Building Bazley's bound for ¹Σ⁺ and ³Σ⁺ in BeH₆⁸⁺ (line, R = 1.5 bohr)

Two electrons move in the continuum around fixed nuclei: H(1), Be, H(2), H(3), H(4), H(5) and H(6) lie on a line in that order, with spacing R, where R = 1.5. In atomic units Ĥ = h₁ + h₂ + 1/r₁₂, with h = −∇²/2 − 1/r_H(1) − 4/r_Be − 1/r_H(2) − 1/r_H(3) − 1/r_H(4) − 1/r_H(5) − 1/r_H(6). Energies omit the nuclear repulsion, 4·1/1.5 + 2·4/1.5 + 4·1/3 + 4/3 + 3·1/4.5 + 4/4.5 + 2·1/6 + 4/6 + 1/7.5 + 4/7.5 + 1/9 = 14. The point group is C∞v, of whose rotations about the z axis only multiples of 45° are used to sort the states. In each of the sectors ¹Σ⁺ (totally symmetric) and ³Σ⁺, the levels are E₀ ≤ E₁ ≤ …, with each multiplet counted once. Which configurations carry the lower bound on E₀?

Bounds are rounded outwards (lower ones down, upper ones up). Gaps and percentages come from the printed numbers.

The states of h below −3.17 are counted by the eigenvalues above 1 of its Birman–Schwinger kernel. Expanding that in 1995 Sturmians, with a bound on the rest, shows that eigenvalue number 8 is at most 0.991, so there are only 7: 5×σ + π. Gaussian orbitals |i⟩ approximate those, and 9×σ + 2×π more, marked °, allow for correlation. Bounds on their residuals prove h ≥ Σ eᵢ|i⟩⟨i| − 3.17(1 − P), where P projects on all 20. These are the main ones used below, with their radius about the centre of charge, their mean inverse distance from each kind of centre (which shows where they sit) and their e:

orbital | √⟨r²⟩ | ⟨1/r_H(1)⟩ | ⟨1/r_Be⟩ | ⟨1/r_H(2)⟩ | ⟨1/r_H(3)⟩ | ⟨1/r_H(4)⟩ | ⟨1/r_H(5)⟩ | ⟨1/r_H(6)⟩ | e
1σ | 2.14 | 0.67 | 4.00 | 0.67 | 0.33 | 0.22 | 0.17 | 0.13 | −10.199
2σ | 1.54 | 0.45 | 0.90 | 1.34 | 0.56 | 0.30 | 0.21 | 0.16 | −4.701
3σ | 3.07 | 1.15 | 1.02 | 0.47 | 0.31 | 0.20 | 0.15 | 0.12 | −4.173
4σ | 1.9 | 0.25 | 0.46 | 0.59 | 1.09 | 0.76 | 0.38 | 0.24 | −3.754
5σ | 2.9 | 0.24 | 0.41 | 0.50 | 0.55 | 0.84 | 0.72 | 0.36 | −3.297
7σ° | 2.8 | 0.50 | 0.62 | 0.68 | 0.51 | 0.71 | 0.62 | 0.31 | −2.629
8σ° | 2.5 | 0.35 | 0.64 | 0.57 | 1.11 | 0.92 | 0.68 | 0.29 | −2.096
9σ° | 2.2 | 0.50 | 1.18 | 1.09 | 0.81 | 0.38 | 0.23 | 0.16 | −1.973
10σ° | 2.8 | 0.73 | 0.86 | 0.60 | 0.55 | 0.64 | 0.27 | 0.18 | −1.709
14σ° | 2.1 | 0.61 | 4.02 | 0.90 | 0.39 | 0.27 | 0.21 | 0.15 | 2.053

Without repulsion a configuration has its bare energy, the sum of its e. A state with an electron outside P is only known to lie above −10.199 − 3.17 = −13.369, a ceiling on every bound from these orbitals. Bazley's projection restores part of the repulsion: by Cauchy–Schwarz, 1/r₁₂ is at least the operator that is (Q r₁₂ Q)⁻¹ on a set Q of configurations and 0 elsewhere, so that replacement lowers every level. A bound is set either by an eigenvalue of the matrix inside Q or by something left outside. Q starts from the lowest configuration. Each later step adds the lowest one outside if that holds the bound down, and otherwise the one that gains most at that step. The first few give a certificate: with their bare energies D on a diagonal and a rounded matrix M ≥ Q r₁₂ Q, completing squares in D + M⁻¹ − x leaves as many negative ones as there are eigenvalues below x. That is done with the exact M⁻¹ and shown rounded, without terms under 0.0005, and rounding M and x can leave it a little below the table's row for the same configurations. The conclusions use each table's last row, and not these short certificates.

¹Σ⁺ has 14·15/2 (σ⊗σ) + 3·4/2 (π⊗π) = 111 configurations. From above, 128 correlated Gaussians give −18.0376, which leaves 2.3604 to recover from bare (1σ)².

added to Q | its bare energy | bound set by | E₀ ≥ | recovered
(1σ)² | −10.199 − 10.199 = −20.398 | Q's matrix | −18.570 | 77.4%
1σ 3σ | −10.199 − 4.173 = −14.372 | Q's matrix | −18.535 | 78.9%
1σ 14σ° | −10.199 + 2.053 = −8.146 | Q's matrix | −18.505 | 80.2%
1σ 10σ° | −10.199 − 1.709 = −11.908 | Q's matrix | −18.481 | 81.2%
1σ 9σ° | −10.199 − 1.973 = −12.172 | Q's matrix | −18.440 | 83.0%
1σ 4σ | −10.199 − 3.754 = −13.953 | Q's matrix | −18.426 | 83.5%
1σ 2σ | −10.199 − 4.701 = −14.900 | Q's matrix | −18.411 | 84.2%
all 111 |  | Q's matrix | −18.274 | 90.0%

For the first three, with x = −18.509:

rows of M | rows of M⁻¹, to four decimals | diagonal of D + M⁻¹ − x
0.548  −0.130  −0.089 | 1.8997  0.1841  0.1920 | 0.0107
−0.130  1.411  −0.067 | 0.1841  0.7290  0.0690 | 4.8660
−0.089  −0.067  0.945 | 0.1920  0.0690  1.0812 | 11.4442

The quadratic form is about 11.444(v₃ + 0.017v₁ + 0.006v₂)² + 4.866(v₂ + 0.038v₁)² + 0.0006v₁². Outside Q nothing is below 1σ 2σ at −14.900, so E₀ ≥ −18.509, against the table's −18.505.

³Σ⁺ has 14·13/2 (σ⊗σ) + 3·2/2 (π⊗π) = 94 configurations. From above, 256 correlated Gaussians give −14.1520, which leaves 0.7480 to recover from bare 1σ 2σ.

added to Q | its bare energy | bound set by | E₀ ≥ | recovered
1σ 2σ | −10.199 − 4.701 = −14.900 | 1σ 3σ | −14.372 | 70.6%
1σ 3σ | −10.199 − 4.173 = −14.372 | Q's matrix | −14.235 | 88.9%
1σ 4σ | −10.199 − 3.754 = −13.953 | Q's matrix | −14.224 | 90.4%
1σ 7σ° | −10.199 − 2.629 = −12.828 | Q's matrix | −14.217 | 91.3%
1σ 8σ° | −10.199 − 2.096 = −12.295 | Q's matrix | −14.211 | 92.1%
1σ 5σ | −10.199 − 3.297 = −13.496 | Q's matrix | −14.204 | 93.0%
1σ 14σ° | −10.199 + 2.053 = −8.146 | Q's matrix | −14.200 | 93.6%
all 94 |  | Q's matrix | −14.178 | 96.5%

For the first three, with x = −14.225:

rows of M | rows of M⁻¹, to four decimals | diagonal of D + M⁻¹ − x
1.499  −0.154  −0.398 | 0.6952  0.0598  0.0825 | 0.0202
−0.154  1.449  0.247 | 0.0598  0.7046  −0.0473 | 0.5576
−0.398  0.247  3.174 | 0.0825  −0.0473  0.3291 | 0.6011

The quadratic form is about 0.601(v₃ + 0.137v₁ − 0.079v₂)² + 0.554(v₂ + 0.120v₁)² + 0.0009v₁². Outside Q nothing is below 1σ 5σ at −13.496, so E₀ ≥ −14.225, against the table's −14.224.

Taking out of the full Q every configuration with an orbital of one symmetry lowers the bounds by:

orbitals | ¹Σ⁺ | ³Σ⁺
σ | 2.124 (to bare (1σ)²) | 0.722 (to bare 1σ 2σ)
π | 0.036 | 0.004

The full bounds took 96 s. In the vector that attains each (uncertified), the slack comes from the projected repulsion and from replacing h by e. Those two parts reach from the unrounded bound up to that vector's own true energy, and so need not add up to the gap to the Gaussians' upper bound. That gap is also given relative to the ionization energy (the ion's ground energy, from a separate trial function, less this level's upper bound: −10.190 + 18.037 = 7.847 for ¹Σ⁺, −10.190 + 14.152 = 3.962 for ³Σ⁺).

sector | leading weights | true − projected repulsion | ⟨h₁ + h₂⟩ − bare | gap
¹Σ⁺ | (1σ)² 0.989, 1σ 3σ 0.0036 | 2.2813 − 2.0459 = 0.2354 | 0.0249 | 0.2364 (3.0%)
³Σ⁺ | 1σ 2σ 0.928, 1σ 4σ 0.043, 1σ 3σ 0.020 | 0.6592 − 0.6539 = 0.0053 | 0.0228 | 0.0260 (0.66%)